Temple's bound for H₆⁵⁺ as a piece of the diamond lattice

Nuclei 1–6, each of charge 1, are fixed at (0,2,1), (1,1,0), (1,3,2), (2,0,1), (3,1,2) and (4,2,1), in units of 3/√3. An electron in ℝ³, at distances r₁, …, r₆ from them, has H = −½Δ − 1/r₁ − … − 1/r₆ in atomic units. We enclose its ground energy E from a trial function's mean ⟨H⟩ and variance σ².

Bounds are rounded outwards (lower ones down, upper ones up), and gaps come from the printed numbers. Each basis's ⟨H⟩ and Eckart's numerator are rounded up, and ρ and Eckart's denominator down.

The point group is C₁, and no two sites are equivalent. The distances, which the sums use unrounded, are
site | to 1 | to 2 | to 3 | to 4 | to 5 | to 6 | others' charge/distance, summed | ⟨H⟩ in its 1s orbital
1 | 0 | 3 | 3 | 4.90 | 5.74 | 6.93 | 1.19 | −1.68
2 | 3 | 0 | 4.90 | 3 | 4.90 | 5.74 | 1.25 | −1.74
3 | 3 | 4.90 | 0 | 5.74 | 4.90 | 5.74 | 1.09 | −1.59
4 | 4.90 | 3 | 5.74 | 0 | 3 | 4.90 | 1.25 | −1.74
5 | 5.74 | 4.90 | 4.90 | 3 | 0 | 3 | 1.25 | −1.74
6 | 6.93 | 5.74 | 5.74 | 4.90 | 3 | 0 | 1.03 | −1.53

If ρ is at most the next level, then ⟨(H−E)(H−ρ)⟩ ≥ 0, so E ≥ ⟨H⟩ − σ²/(ρ − ⟨H⟩) once ⟨H⟩ < ρ. Birman–Schwinger with N Sturmian shells on each of the 6 sites and a bounded tail certifies these floors under the first three levels:
N | lowest | second | third | time
2 | −3.57 | −3.57 | −3.56 | 30 ms
4 | −2.18 | −2.13 | −2.10 | 80 ms
6 | −1.96 | −1.86 | −1.79 | 0.4 s
8 | −1.927 | −1.811 | −1.727 | 3.0 s
So take ρ = −1.82.

Now give each site Gaussians with exponents 0.015×2.5ʲ, j = 0–31 for s, 1–10 for p, 1–6 for d and 2–4 for f; the interval integrals take 18 s. Temple uses the Ritz vector, and Lehmann's bound is Temple's maximized over the basis, which grows in j or in angular momentum, whichever gives the smaller σ². The split is the percentage of σ² within 0.15 of a site, from 0.15 to 1.5, and beyond 1.5 (uncertified).
basis | size | ⟨H⟩ | σ² ≤ | split | Temple | Lehmann | its gap/(−E)
s, j≤3 | 24 | −1.797 | 0.271 | 32/51/17 | none | none | –
sp, j≤3 | 78 | −1.848 | 0.209 | 37/53/10 | −9.32 | −9.04 | 377%
sp, j≤6 | 150 | −1.903 | 0.182 | 85/13/2 | −4.10 | −3.74 | 96%
sp, j≤10 | 246 | −1.905 | 0.0417 | 90/3/7 | −2.40 | −2.36 | 24%
sp, j≤15 | 276 | −1.9052 | 0.00790 | 51/12/37 | −1.998 | −1.994 | 4.7%
spd, j≤15 | 456 | −1.9077 | 0.00425 | 93/2/5 | −1.957 | −1.955 | 2.5%
spd, j≤20 | 486 | −1.90775 | 0.000686 | 59/12/29 | −1.9156 | −1.9152 | 0.39%
spd, j≤25 | 516 | −1.90775 | 0.000332 | 15/26/59 | −1.9116 | −1.9112 | 0.18%
spdf, j≤25 | 642 | −1.907847 | 6.99×10⁻⁵ | 61/16/23 | −1.90865 | −1.90858 | 0.038%
spdf, j≤31 | 678 | −1.907847 | 3.17×10⁻⁵ | 15/35/50 | −1.90821 | −1.90815 | 0.016%
In the last row Temple's bound is 3.17×10⁻⁵/0.0878 ≈ 0.00036 under ⟨H⟩, and beats the Sturmian floor −1.927.

Raising the top exponent from 13970 to 1.4×10⁶ divides σ² by 6.2 and lifts Temple's bound by 0.041, while the unrounded ⟨H⟩ moves by 1×10⁻⁸. A missing cusp costs variance in proportion to (charge × ψ)² at the site. The best ψ has |ψ| = 0.16 at {1}, |ψ| = 0.28 at {2}, |ψ| = 0.070 at {3}, |ψ| = 0.30 at {4}, |ψ| = 0.23 at {5} and |ψ| = 0.060 at {6}, which, counting every site, predicts shares of 10%, 31%, 2%, 35%, 21% and 1%; within 0.15 of the sites, the row spd, j≤15 has 10%, 30%, 2%, 36%, 21% and 1%.

Leaving out some of the 678 functions moves the two unrounded bounds as follows:
left out | ⟨H⟩ rises by | Lehmann falls by
j>10 | 9.8×10⁻⁶ | 0.39
exponents up to 0.0375 | 2.4×10⁻⁷ | 6.8×10⁻⁶
p | 0.0023 | 0.072
d | 0.0015 | 0.028
f | 9.5×10⁻⁵ | 0.0026
those on {1} | 0.0044 | 0.013
those on {2} | 0.014 | 0.072
those on {3} | 0.0010 | 0.0065
those on {4} | 0.017 | 0.17
those on {5} | 0.0093 | 0.025
those on {6} | 0.00076 | 0.0062

The second level's floor from N = 4, −2.13, is under E itself and can't serve as ρ. With ρ = −1.86 from N = 6, Temple's last gap would be 0.00066 in place of 0.00036. Lehmann's method with two levels under ρ = −1.73 gives E ≥ −1.90800. Its floor for the second level, with the second Ritz value, puts that level in [−1.78366, −1.78324], which is [0.12418, 0.12476] above E. By Eckart's inequality, at most (⟨H⟩ − E)/(ρ − E) ≤ 0.00016/0.0880 ≤ 0.0019 of the last Ritz vector's squared norm lies outside the true state. Altogether −1.908 ≤ E ≤ −1.907847.